Local energies for hard-core bosons on a graph of six sites and eight bonds

The bonds ⟨ij⟩ are 1–2, 1–3, 2–3, 2–4, 3–4, 4–5, 4–6, 5–6. N bosons, at most one to a site, have H = Σ [V nᵢnⱼ − t(bᵢ†bⱼ + bⱼ†bᵢ)]. Enclose the lowest eigenvalue E₀ for
  (a) N = 4; t = 1; V = 3
  (b) N = 4; t = 3 on 2–3, 5–6, 2 on 4–5, 4–6 and 1 elsewhere; V = 6 on 1–2, 1–3, 2–3, 5–6 and 2 elsewhere
  (c) N = 4; t = 1; V = 1

Bounds are rounded outwards (lower ones down, upper ones up). Percentages come from the rounded numbers as printed.

(a) No off-diagonal element is positive, so by Perron–Frobenius some ground state is nonnegative and has every symmetry. Up to the site permutations (2 3) and (5 6), the amplitudes (with their weights) are ψ₁ on 111100 (1), ψ₂ on 111010 (2), ψ₃ on 110110 (4), ψ₄ on 110011 (2), ψ₅ on 100111 (1), ψ₆ on 011110 (2), ψ₇ on 011011 (1), ψ₈ on 010111 (2). The weight w counts the configurations that share an amplitude. H is symmetric for the squared norm Σ wψ², and ⟨H⟩ = Σ wψ(Hψ)/Σ wψ². On the amplitudes, H acts as
  (Hψ)₁ = 15ψ₁ − 2ψ₂
  (Hψ)₂ = −ψ₁ + 8ψ₂ − 2ψ₃
  (Hψ)₃ = −ψ₂ + 7ψ₃ − ψ₄ − ψ₆
  (Hψ)₄ = −2ψ₃ + 5ψ₄ − ψ₅ − ψ₇
  (Hψ)₅ = −2ψ₄ + 9ψ₅ − 2ψ₈
  (Hψ)₆ = −2ψ₃ + 11ψ₆ − ψ₇
  (Hψ)₇ = −2ψ₄ − 2ψ₆ + 6ψ₇ − 2ψ₈
  (Hψ)₈ = −ψ₅ − ψ₇ + 11ψ₈
The row sums are 13, 5, 4, 1, 5, 8, 0, 9, so E₀ ≥ 0 (Gershgorin).

For any positive ψ, the lowest level is a weighted average of the entry-by-entry ratios Hψ/ψ, as the overlap of ψ with that nonnegative ground state shows. So the least ratio is a lower bound (Barta), while ⟨H⟩ is an upper bound. ψ = (1, 1, 2, 5, 2, 2, 5, 1) gives Hψ = (13, 3, 6, 14, 6, 13, 14, 4), with ratios 13, 3, 3, 2.8, 3, 6.5, 2.8, 4. The least gives E₀ ≥ 14/5 = 2.8, and ⟨H⟩ = (13 + 6 + 48 + 140 + 12 + 52 + 70 + 8)/(1 + 2 + 16 + 50 + 4 + 8 + 25 + 2) = 349/108 ≤ 3.2315.

ψ = (1, 3, 7, 20, 8, 5, 19, 4) gives Hψ = (9, 9, 21, 59, 24, 22, 56, 17), with ratios of about 9, 3, 3, 2.95, 3, 4.4, 2.95, 4.25. The least gives E₀ ≥ 56/19 ≥ 2.9473, and ⟨H⟩ = (9 + 54 + 588 + 2360 + 192 + 220 + 1064 + 136)/(1 + 18 + 196 + 800 + 64 + 50 + 361 + 32) = 4623/1522 ≤ 3.0375.

Hence 2.9473 ≤ E₀ ≤ 3.0375, a gap of 3.0% of the trial energy's depth below the best unsymmetrized configuration (at 6). Numerically (uncertified) E₀ ≈ 3.0222, so the lower bound has 83% of the slack.

(b) Now
  (Hψ)₁ = 22ψ₁ − 4ψ₂
  (Hψ)₂ = −2ψ₁ + 15ψ₂ − 2ψ₃
  (Hψ)₃ = −ψ₂ + 4ψ₃ − 2ψ₄ − ψ₆
  (Hψ)₄ = −4ψ₃ + 9ψ₄ − ψ₅ − ψ₇
  (Hψ)₅ = −2ψ₄ + 10ψ₅ − 2ψ₈
  (Hψ)₆ = −2ψ₃ + 9ψ₆ − 2ψ₇
  (Hψ)₇ = −2ψ₄ − 4ψ₆ + 12ψ₇ − 2ψ₈
  (Hψ)₈ = −ψ₅ − ψ₇ + 9ψ₈
The row sums are 18, 11, 0, 3, 6, 5, 4, 7, so E₀ ≥ 0.

ψ = (1, 1, 5, 4, 2, 2, 2, 1) gives Hψ = (18, 3, 9, 12, 10, 4, 6, 5), with ratios 18, 3, 1.8, 3, 5, 2, 3, 5. The least gives E₀ ≥ 9/5 = 1.8, and ⟨H⟩ = (18 + 6 + 180 + 96 + 20 + 16 + 12 + 10)/(1 + 2 + 100 + 32 + 4 + 8 + 4 + 2) = 358/153 ≤ 2.3399.

ψ = (1, 3, 18, 12, 4, 7, 6, 2) gives Hψ = (10, 7, 38, 26, 12, 15, 16, 8), with ratios of about 10, 2.33, 2.11, 2.17, 3, 2.14, 2.67, 4. The least gives E₀ ≥ 19/9 ≥ 2.1111, and ⟨H⟩ = (10 + 42 + 2736 + 624 + 48 + 210 + 96 + 32)/(1 + 18 + 1296 + 288 + 16 + 98 + 36 + 8) = 1266/587 ≤ 2.1568.

Hence 2.1111 ≤ E₀ ≤ 2.1568, a gap of 0.58% of the trial energy's depth below the best unsymmetrized configuration (at 10). Numerically E₀ ≈ 2.1494, so the lower bound has 84% of the slack.

(c) Now
  (Hψ)₁ = 5ψ₁ − 2ψ₂
  (Hψ)₂ = −ψ₁ + 2ψ₂ − 2ψ₃
  (Hψ)₃ = −ψ₂ + ψ₃ − ψ₄ − ψ₆
  (Hψ)₄ = −2ψ₃ + ψ₄ − ψ₅ − ψ₇
  (Hψ)₅ = −2ψ₄ + 3ψ₅ − 2ψ₈
  (Hψ)₆ = −2ψ₃ + 3ψ₆ − ψ₇
  (Hψ)₇ = −2ψ₄ − 2ψ₆ + 2ψ₇ − 2ψ₈
  (Hψ)₈ = −ψ₅ − ψ₇ + 3ψ₈
The row sums are 3, −1, −2, −3, −1, 0, −4, 1, so E₀ ≥ −4.

ψ = (1, 3, 4, 6, 4, 3, 6, 2) gives Hψ = (−1, −3, −8, −12, −4, −5, −10, −4), with ratios of about −1, −1, −2, −2, −1, −1.67, −1.67, −2. The least gives E₀ ≥ −2, and ⟨H⟩ = (−1 − 18 − 128 − 144 − 16 − 30 − 60 − 16)/(1 + 18 + 64 + 72 + 16 + 18 + 36 + 8) = −413/233 ≤ −1.7725.

ψ = (2, 6, 10, 15, 9, 7, 14, 5) gives Hψ = (−2, −10, −18, −28, −13, −13, −26, −8), with ratios of about −1, −1.67, −1.8, −1.87, −1.44, −1.86, −1.86, −1.6. The least gives E₀ ≥ −28/15 ≥ −1.8667, and ⟨H⟩ = (−4 − 120 − 720 − 840 − 117 − 182 − 364 − 80)/(4 + 72 + 400 + 450 + 81 + 98 + 196 + 50) = −2427/1351 ≤ −1.7964.

Hence −1.8667 ≤ E₀ ≤ −1.7964, a gap of 1.9% of the trial energy's depth below the best unsymmetrized configuration (at 2). Numerically E₀ ≈ −1.7998, so the lower bound has 95% of the slack.